A donor in a parabolic well and a parallel magnetic field

The confinement has ω_x = 0.25, and B = 0.5 lies along z. In effective atomic units and without spin, H = ½(p + A)² + 0.03125x² − 1/r, with A = (0, ½x, 0). Enclose E, the lowest level with even parity under (x, y) → (−x, −y) and odd parity under z → −z, in the 3D continuum.

Bounds, including intermediate ones, are rounded outwards (lower ones down, upper ones up). Gaps and percentages come from the printed numbers.

Expanded, H = H₀ − 1/r with H₀ = ½p² + (5/32)x² + ½x p_y. Its normal modes have Ω⁴ − 0.3125Ω² = 0, or Ω = 0 and 0.5590, and motion along z is free. So its spectrum in the sector starts at E₀ ≈ 0.2795.

By the diamagnetic inequality in the half-space z > 0, 0.345(p + A)² − 1/r ≥ −0.125/0.69. The rest of H is at least 0.1041, so E ≥ −0.0771. Giving 0.095p² to the attraction puts its level n = 2 at −0.125/0.19. Then H₀ − 0.095p² has Ω⁴ − 0.253125Ω² = 0, or Ω = 0 and 0.5031, so it's at least 0.2515. Together, E ≥ −0.4064. From above, the trial function r e^(−λr) with nℓ, m = 2p, 0 has ⟨H⟩ = 0.5λ² − 0.5λ + (15/64)/λ², and λ = 0.99 gives E ≤ 0.2342.

To prove E ≥ ε, show that H − ε has no negative eigenvalue. For a share t of the kinetic energy, write H − ε = [t(p² + λ²)/2 − 1/r] + W. The bracket is diagonal in the Sturmians, which are Coulomb functions with the common exponent λ and ⟨1/r⟩ = 1. Its entries are tλn − 1, with n = radial nodes + ℓ + 1, so only the first few are negative. If W ≥ 0, then W ≥ WP(PWP)⁻¹PW for any projector P (Aronszajn), and with P on a few Sturmians that leaves a finite matrix. For one function φ, with w = ⟨s, Wφ⟩ on each Sturmian s, the determinant changes sign, so that one negative eigenvalue is lifted, if ⟨φ, Wφ⟩ + Σw²/(tλn − 1) < 0. Sturmians left out of a table have w = 0.

Take t = 0.19, λ = 2 and ε = −0.13. Then H₀ − 0.095p² has Ω⁴ − 0.253125Ω² = 0, or Ω = 0 and 0.5031, so it's at least 0.25155. That is at least ε + tλ²/2 = 0.25, so W ≥ 0. For the single Sturmian φ with nℓ, m = 2p, 0,
  Wφ = [3.24/r − 1.87 + (5/32)x² + ½x p_y]φ.
The table has each operator's element between s and φ at λ = 1. By scaling, w is their sum with the weights −1.87/2 = −0.935, 0.15625/2³ ≈ 0.019531 and 0.5/2 = 0.25, plus 3.24 for s = φ.
s (nℓ, m) | overlap | x² | x p_y | w | tλn − 1 | w²/(tλn − 1)
2p, 0 | 2 | 3 | 0 | 1.429 | −0.24 | −8.509
3p, 0 | −1 | −9/2 | 0 | 0.8471 | 0.14 | 5.126
4p, 0 | 0 | 9√10/10 | 0 | 0.05559 | 0.52 | 0.0059
4f, 2 | 0 | 2√3 | √3/2 | 0.2842 | 0.52 | 0.1553
4f, 0 | 0 | −6√10/5 | 0 | −0.07411 | 0.52 | 0.011
4f, −2 | 0 | 2√3 | −√3/2 | −0.1488 | 0.52 | 0.04258
5p, 0 | 0 | −3√5/10 | 0 | −0.01310 | 0.9 | 1.9e-4
5f, 2 | 0 | −√6/2 | 0 | −0.02392 | 0.9 | 6.4e-4
5f, 0 | 0 | 3√5/5 | 0 | 0.02620 | 0.9 | 7.6e-4
5f, −2 | 0 | −√6/2 | 0 | −0.02392 | 0.9 | 6.4e-4
The last column and ⟨φ, Wφ⟩ = 1.429 add up to −1.7 < 0. That lifts the bracket's only negative entry, so E ≥ −0.13.

Now P takes all Sturmians with n ≤ N. The upper bound is Rayleigh–Ritz's in the same shells, with its own λ, and both are checked in interval arithmetic.
N | functions | λ | t | lower | upper | gap/binding | seconds, given λ
2 | 1 | 1.9 | 0.2 | −0.12 | 0.24 | 1.7 | 0.01
3 | 2 | 1.7 | 0.192 | −0.029 | 0.22 | 1.2 | 0.02
4 | 6 | 1.6 | 0.19 | 0.008 | 0.110 | 0.48 | 0.02
6 | 19 | 1.6 | 0.166 | 0.040 | 0.081 | 0.19 | 0.03
8 | 44 | 1.6 | 0.157 | 0.053 | 0.0696 | 0.077 | 0.04
11 | 110 | 1.6 | 0.15 | 0.0610 | 0.0663 | 0.025 | 0.06
15 | 280 | 1.6 | 0.15 | 0.06440 | 0.06516 | 0.0035 | 0.3
18 | 489 | 2 | 0.1 | 0.06491 | 0.06505 | 6.5e-4 | 1
With E₀ ≈ 0.279508, the binding energy obeys 0.21445 ≤ E₀ − E ≤ 0.21460, and relative gaps use its lower end. The earlier lower bounds fall short of the best upper one by 66% (diamagnetic inequality), 220% (shared kinetic energy) and 91% (one-function projection). For a host like InAs (mass 0.023, permittivity 15) the energy unit is 2.78 meV, so this level lies about 0.596 meV below E₀ at 0.276 T.

Keeping only the lowest angular momenta, at N = 15 and the same λ, with t searched afresh:
max ℓ | its weight in ψ at N = 18 (uncertified) | lower | upper
1 | 0.8146 | −0.07 | 0.21
3 | 0.1493 | 0.022 | 0.102
5 | 0.0282 | 0.045 | 0.076
7 | 0.0060 | 0.0571 | 0.0685
9 | 0.0014 | 0.0616 | 0.0662

The best Ritz function's moments (uncertified), with the first trial's in brackets, are ⟨1/r⟩ ≈ 0.360 (0.495), ⟨x²⟩ ≈ 1.08 (1.53), ⟨y²⟩ ≈ 2.07 (1.53), ⟨z²⟩ ≈ 10.5 (4.59) and ⟨L_z⟩ ≈ 0.167 (0).

Other levels, bounded the same way:
sector | level | lower | upper | level − E ≥ | ≤
even m, even in z | 1 | −0.42556 | −0.42555 | −0.49061 | −0.49046
odd m, even in z | 1 | −0.03020 | −0.03002 | −0.09525 | −0.09493
odd m, odd in z | 1 | 0.1415 | 0.1475 | 0.0764 | 0.0826

Varying B:
B | E₀ | binding at least | at most
0.175 | 0.1526 | 0.18104 | 0.18110
0.35 | 0.2151 | 0.19948 | 0.19976
0.5 | 0.2795 | 0.21445 | 0.21460
0.7 | 0.3717 | 0.2309 | 0.2329